Proving Temple's hypothesis for ¹Σ⁺, ³Σ⁺ and ³Π in LiHeH⁴⁺ (line, R = 2 bohr)

Two electrons move in the continuum around fixed nuclei: Li, He and H lie on a line in that order, with spacing R, where R = 2. In atomic units Ĥ = h₁ + h₂ + 1/r₁₂, with h = −∇²/2 − 3/r_Li − 2/r_He − 1/r_H. Energies omit the nuclear repulsion, 2/2 + 6/2 + 3/4 = 4.75. The point group is C∞v, of whose rotations about the z axis only multiples of 45° are used to sort the states. In each of the sectors ¹Σ⁺ (totally symmetric), ³Σ⁺ and ³Π (transforming like x), the levels are E₀ ≤ E₁ ≤ …, with each multiplet counted once. How much repulsion must a bound on E₁ keep for Temple's inequality to bound E₀?

Bounds are rounded outwards (lower ones and ρ down, upper ones up). Gaps and widths come from the printed numbers, and the gaps are rounded up.

For a normalized ψ of K symmetrized correlated Gaussians, λ = ⟨Ĥ⟩ is an upper bound and r = (Ĥ − λ)ψ is the residual. If λ < ρ ≤ E₁, then (Ĥ − E₀)(Ĥ − ρ) ≥ 0, which gives Temple's E₀ ≥ λ − ‖r‖²/(ρ − λ). Even with half its kinetic energy, h is certified to stay above −11.9. So with T the electrons' kinetic energy and any s > 0, Ĥ + c ≥ (T + s)/2 for c = 23.8 + s/2. Dividing the product by Ĥ + c discounts the residual's short wavelengths, and gives the weighted bound E₀ ≥ λ − μ(ρ + c)/(ρ − λ) for a certified μ ≥ 2⟨r|(T + s)⁻¹|r⟩. Both norms are rounded up far enough to cover the rounding of λ.

The states of h below −1.39 are counted by the eigenvalues above 1 of its Birman–Schwinger kernel. Expanding that in 1518 Sturmians, with a bound on the rest, shows that eigenvalue number 13 is at most 0.96, so there are only 12: 6×σ + 2×π + δ. Gaussian orbitals |i⟩ approximate those, and 2×π + 5×σ more, marked °, allow for correlation. Bounds on their residuals prove h ≥ Σ eᵢ|i⟩⟨i| − 1.39(1 − P), where P projects on all 21. These are the main ones used below, with their radius about the centre of charge, their mean inverse distance from each kind of centre (which shows where they sit) and their e:

orbital | √⟨r²⟩ | ⟨1/r_Li⟩ | ⟨1/r_He⟩ | ⟨1/r_H⟩ | e
1σ | 1.42 | 2.98 | 0.51 | 0.25 | −5.763
2σ | 1.03 | 0.57 | 2.01 | 0.48 | −3.994
3σ | 1.94 | 0.65 | 0.73 | 0.70 | −2.372
1π | 1.79 | 0.73 | 0.58 | 0.30 | −2.357
4σ | 2.4 | 0.61 | 0.65 | 0.50 | −2.064
5σ | 2.6 | 0.70 | 0.51 | 0.47 | −1.976
2π | 2.2 | 0.54 | 0.59 | 0.39 | −1.795
6σ | 2.8 | 0.44 | 0.49 | 0.58 | −1.503
11σ° | 1.7 | 2.21 | 0.87 | 0.35 | −0.083

Without repulsion a configuration has its bare energy, the sum of its e. A state with an electron outside P is only known to lie above −5.763 − 1.39 = −7.153, a ceiling on every bound from these orbitals. Bazley's projection restores part of the repulsion: by Cauchy–Schwarz, 1/r₁₂ is at least the operator that is (Q r₁₂ Q)⁻¹ on a set Q of configurations and 0 elsewhere, so that replacement lowers every level. A bound is set either by an eigenvalue of the matrix inside Q or by something left outside. Q starts from the lowest two configurations. Each later step adds the lowest one outside if that holds the bound down, and otherwise the one that gains most at that step. The first few give a certificate: with their bare energies D on a diagonal and a rounded matrix M ≥ Q r₁₂ Q, completing squares in D + M⁻¹ − x leaves as many negative ones as there are eigenvalues below x. That is done with the exact M⁻¹ and shown rounded, without terms under 0.0005, and rounding M and x can leave it a little below the table's row for the same configurations. The conclusions use each table's last row, and not these short certificates. Each table also shows how far below λ the two bounds on E₀ fall with that ρ, rounded up.

¹Σ⁺ has 11·12/2 (σ⊗σ) + 4·5/2 (π⊗π) + 1·2/2 (δ⊗δ) = 77 configurations. With K = 256 (22 s), λ = −9.8494161, ‖r‖² = 0.317, s = 5, c = 26.3 and μ = 1.36×10⁻⁶.

added to Q | its bare energy | ρ set by | ρ | ρ − λ | Temple gap | weighted gap
nothing |  | 1σ 2σ | −9.757 | 0.0924161 | 3.44 | 0.0002435
(1σ)² | −5.763 − 5.763 = −11.526 | 1σ 2σ | −9.757 | 0.0924161 | 3.44 | 0.0002435
1σ 2σ | −5.763 − 3.994 = −9.757 | Q's matrix | −9.246 | 0.6034161 | 0.526 | 0.0000385
1σ 3σ | −5.763 − 2.372 = −8.135 | Q's matrix | −9.229 | 0.6204161 | 0.511 | 0.0000375
1σ 6σ | −5.763 − 1.503 = −7.266 | Q's matrix | −9.223 | 0.6264161 | 0.507 | 0.0000371
1σ 11σ° | −5.763 − 0.083 = −5.846 | Q's matrix | −9.217 | 0.6324161 | 0.502 | 0.0000368
(2σ)² | −3.994 − 3.994 = −7.988 | Q's matrix | −9.215 | 0.6344161 | 0.500 | 0.0000367
all 77 |  | Q's matrix | −9.191 | 0.6584161 | 0.482 | 0.0000354

Dropping the repulsion already gives ρ > λ. For the first three, with x = −9.23:

rows of M | rows of M⁻¹, to four decimals | diagonal of D + M⁻¹ − x
0.741  −0.140  −0.091 | 1.3790  0.1102  0.0705 | −0.9170
−0.140  2.022  −0.421 | 0.1102  0.5218  0.0942 | −0.0052
−0.091  −0.421  2.439 | 0.0705  0.0942  0.4289 | 1.5239

The quadratic form is about 1.524(v₃ + 0.046v₁ + 0.062v₂)² − 0.920(v₁ − 0.115v₂)² + 0.0011v₂². Outside Q nothing is below (2σ)² at −7.988, so E₁ ≥ −9.23, against the table's −9.229.

³Σ⁺ has 11·10/2 (σ⊗σ) + 4·3/2 (π⊗π) = 61 configurations. With K = 256 (21 s), λ = −9.2369377, ‖r‖² = 0.260, s = 5, c = 26.3 and μ = 1.88×10⁻⁶.

added to Q | its bare energy | ρ set by | ρ | ρ − λ | Temple gap | weighted gap
nothing |  | 1σ 3σ | −8.135 | 1.1019377 | 0.236 | 0.0000310
1σ 2σ | −5.763 − 3.994 = −9.757 | 1σ 3σ | −8.135 | 1.1019377 | 0.236 | 0.0000310
1σ 3σ | −5.763 − 2.372 = −8.135 | 1σ 4σ | −7.827 | 1.4099377 | 0.185 | 0.0000247
1σ 4σ | −5.763 − 2.064 = −7.827 | 1σ 5σ | −7.739 | 1.4979377 | 0.174 | 0.0000233
1σ 5σ | −5.763 − 1.976 = −7.739 | Q's matrix | −7.730 | 1.5069377 | 0.173 | 0.0000232
1σ 6σ | −5.763 − 1.503 = −7.266 | Q's matrix | −7.723 | 1.5139377 | 0.172 | 0.0000231
1σ 11σ° | −5.763 − 0.083 = −5.846 | Q's matrix | −7.719 | 1.5179377 | 0.172 | 0.0000231
all 61 |  | Q's matrix | −7.710 | 1.5269377 | 0.171 | 0.0000229

Dropping the repulsion already gives ρ > λ. For the first three, with x = −7.731:

rows of M | rows of M⁻¹, to four decimals | diagonal of D + M⁻¹ − x
2.08  −0.37  0.07 | 0.4938  0.0740  0.0047 | −1.5322
−0.37  2.51  −0.63 | 0.0740  0.4358  0.1056 | 0.0318
0.07  −0.63  2.55 | 0.0047  0.1056  0.4181 | 0.3221

The quadratic form is about −1.532(v₁ − 0.048v₂ − 0.003v₃)² + 0.322(v₃ + 0.329v₂)² + 0.0006v₂². Outside Q nothing is below 1σ 5σ at −7.739, so E₁ ≥ −7.739.

³Π has 11·4 (σ⊗π) + 4·1 (π⊗δ) = 48 configurations. With K = 256 (36 s), λ = −7.520867, ‖r‖² = 0.416, s = 5, c = 26.3 and μ = 1.49×10⁻⁵. This ψ also reaches ³Φ, which Bazley's bound puts above −7.153.

added to Q | its bare energy | ρ set by | ρ | ρ − λ | Temple gap | weighted gap
nothing |  | 1σ 2π | −7.558 | −0.037133 | no bound | no bound
1σ 1π | −5.763 − 2.357 = −8.120 | 1σ 2π | −7.558 | −0.037133 | no bound | no bound
1σ 2π | −5.763 − 1.795 = −7.558 | ceiling | −7.153 | 0.367867 | 1.14 | 0.000776

In this order it takes two configurations to lift ρ above λ. For the first two, with x = −7.119:

rows of M | rows of M⁻¹, to four decimals | diagonal of D + M⁻¹ − x
1.798  −0.439 | 0.5810  0.1015 | −0.4200
−0.439  2.512 | 0.1015  0.4158 | −0.0232

The quadratic form is about −0.420(v₁ − 0.242v₂)² + 0.0014v₂². Outside Q nothing is below the ceiling at −7.153, so E₁ ≥ −7.153.

Below, E₀ is enclosed by λ and the smallest gap. Separate Ritz calculations bound E₁ from above. The width of E₀'s enclosure is given relative to the ionization energy (the ion's ground energy, from a separate trial function, less this level's upper bound: −5.762 + 9.849 = 4.087 for ¹Σ⁺, −5.762 + 9.236 = 3.474 for ³Σ⁺, −5.762 + 7.520 = 1.758 for ³Π).

sector | leading configurations of E₀ → E₁ (uncertified) | E₀ | width | E₁ | E₁ − E₀
¹Σ⁺ | (1σ)² (91%) → 1σ 2σ (92%) | [−9.8494515, −9.8494161] | 0.00087% | [−9.191, −9.164] | [0.658, 0.686]
³Σ⁺ | 1σ 2σ (over 99%) → 1σ 3σ (77%) | [−9.2369606, −9.2369377] | 0.00066% | [−7.71, −7.702] | [1.526, 1.535]
³Π | 1σ 1π (90%) → not identified | [−7.521643, −7.520867] | 0.044% | [−7.153, −7.033] | [0.367, 0.489]

The second Ritz value of ψ's Gaussians, −7.694 in ³Σ⁺, is above E₁ and would be a false ρ. The lowest triplet is ³Σ⁺, as the same methods give ³Π ≥ −7.521643 and at least −7.153 in every other sector.